Quantum bond vibrations in a C₁₈H₁₂ skeleton with two six-membered rings and two seven-membered rings

In a Su–Schrieffer–Heeger model without Coulomb terms, 18 π electrons in all, each of spin ½, move on 18 carbon atoms, bonded along 1–2–3–4–5–6–7–8–9–10–1, 3–18–17–16–15–5, 4–9, 6–11–12–13–14–15. The one-electron matrix h has −t on each of the 21 bonds, and each t is the coordinate of its own untruncated oscillator, with the potential (t − 1)²/κ and the quantum ω. In units of an unstrained bond's hopping, κ = 0.4 and ω = 0.05. Enclose the ground energy E, counted from the free oscillators' zero-point energy.

Bounds are rounded outwards (lower ones down, upper ones up), and both terms of a bond's energy are rounded so as to lower it. The tables' gaps come from the printed numbers.

At t = 1, det(x + h) = (x² − 2)(x¹⁶ − 19x¹⁴ + 142x¹² − 536x¹⁰ − 4x⁹ + 1090x⁸ + 34x⁷ − 1181x⁶ − 94x⁵ + 631x⁴ + 94x³ − 131x² − 28x + 2). The occupied Hückel levels are −2.511, −2.029, −1.849, −1.492, −1.414, −1.194, −1.045, −0.713, −0.057, which give −24.608. A Lewis structure that doubles 1–2, 3–18, 4–5, 6–11, 7–8, 9–10, 12–13, 14–15, 16–17, at t = 1.4, gives E ≤ −9·2.4 = −21.6.

At any geometry the electrons' energy is at least −tr|X|, with X = h − μ, and tr|X| ≤ tr(A + XA⁻¹X)/2 for every matrix A > 0. That is quadratic in the t's, so H lies above a set of softened harmonic oscillators. For μ = 0 and a diagonal A, each atom adds −A/2. A bond gains −ct², with c the mean of 1/A on its two atoms, and its ground energy is −c/(1 − κc) + (ω/2)(√(1 − κc) − 1).
A = 1.9, as in McClelland's bound, gives E ≥ −18·0.95 − 21(0.6667 + 0.0028) = −31.1595. Better, take A = 1.8 on the twelve atoms with two bonds and 2.2 on the six atoms with three bonds:
eight bonds of type 2–2: c = 5/9, 1 − κc = 7/9, energy −0.7143 − 0.003
eight bonds of type 2–3: c = 50/99, 1 − κc = 79/99, energy −0.633 − 0.0027
five bonds of type 3–3: c = 5/11, 1 − κc = 9/11, energy −0.5556 − 0.0024
So E ≥ −(12·1.8 + 6·2.2)/2 − 8·0.7173 − 8·0.6357 − 5·0.558 = −31.014.

From above, relaxing the bonds to t = 1 + κp, with p the bond order, moves the levels to −3.06, −2.50, −2.29, −1.88, −1.73, −1.48, −1.29, −0.92, −0.13, at an elastic cost of 3.002. From the unrounded levels, that determinant gives E ≤ −27.587, and mixing in states with one phonon and one electron–hole pair gives E ≤ −27.611 (30 ms). The unrounded levels' HOMO–LUMO gap goes from 0.390 to 0.608. The tables give upper minus lower bound relative to the upper bound's gain over Hückel, here 3.003. The choice A = |X|, with μ at the Fermi level, makes the inequality exact at one geometry. At the relaxed one its diagonal is 1.69, 1.59, 1.93, 1.89, 1.84, 1.92, 1.64, 1.61, 1.96, 1.59, 1.55, 1.62, 1.60, 1.57, 1.89, 1.53, 1.64, 1.53. The first two rows are worked above, and each later bound is a separate certificate with a full matrix A.
A | E ≥ | gap
a number | −31.1595 | 118%
by number of bonds | −31.014 | 113%
|X| with every t ≈ 1.23 | −27.798 | 6.2%
|X| at the relaxed geometry | −27.698 | 2.9%
optimized (50 ms) | −27.696 | 2.8%

At the relaxed geometry the comparison potential touches the true one and is convex, so for classical nuclei that geometry is the global minimum (to 10⁻⁶ in energy). The optimized A leaves frequencies of 0.63 to 0.90 times ω. Against the determinant it loses 0.109, 1.5% of that in the potential's minimum and 98.5% in zero-point energy, while the phonon admixture gains 0.024. Uncertified:
bonds | Hückel p | relaxed t | mean t in the lower bound
1–2 | 0.63 | 1.24 | 1.25
1–10 | 0.70 | 1.29 | 1.29
2–3 | 0.62 | 1.26 | 1.26
3–4, 4–5 | 0.51 | 1.20 | 1.20
3–18 | 0.47 | 1.17 | 1.18
4–9 | 0.55 | 1.22 | 1.22
5–6 | 0.56 | 1.24 | 1.23
5–15 | 0.47 | 1.18 | 1.18
6–7 | 0.56 | 1.22 | 1.22
6–11, 14–15 | 0.48 | 1.17 | 1.18
7–8 | 0.73 | 1.30 | 1.30
8–9, 9–10 | 0.54 | 1.21 | 1.21
11–12, 13–14 | 0.75 | 1.32 | 1.31
12–13 | 0.53 | 1.19 | 1.19
15–16 | 0.63 | 1.27 | 1.27
16–17 | 0.58 | 1.21 | 1.22
17–18 | 0.72 | 1.31 | 1.30

one change | range of relaxed t | E ≥, relaxed A | E ≥, optimized A | E ≤ | gap
ω = 0.03 | as above | −27.654 | −27.653 | −27.602 | 1.7%
ω = 0.3 | as above | −28.252 | −28.199 | −27.714 | 16%
ω = 0.5 | as above | −28.696 | −28.567 | −27.781 | 25%
ω = 1 | as above | −29.804 | −29.410 | −27.911 | 45%
κ = 0.1 | 1.05 to 1.08 | −25.381 | −25.381 | −25.356 | 3.3%
κ = 0.2 | 1.09 to 1.16 | −26.153 | −26.152 | −26.106 | 3.1%
κ = 0.3 | 1.13 to 1.24 | −26.926 | −26.924 | −26.857 | 3.0%
κ = 1.2 | 1.41 to 2.05 | −33.943 | −33.937 | −33.751 | 2.0%
κ = 1.5 | 1.47 to 2.35 | unstable | −36.319 | −36.107 | 1.8%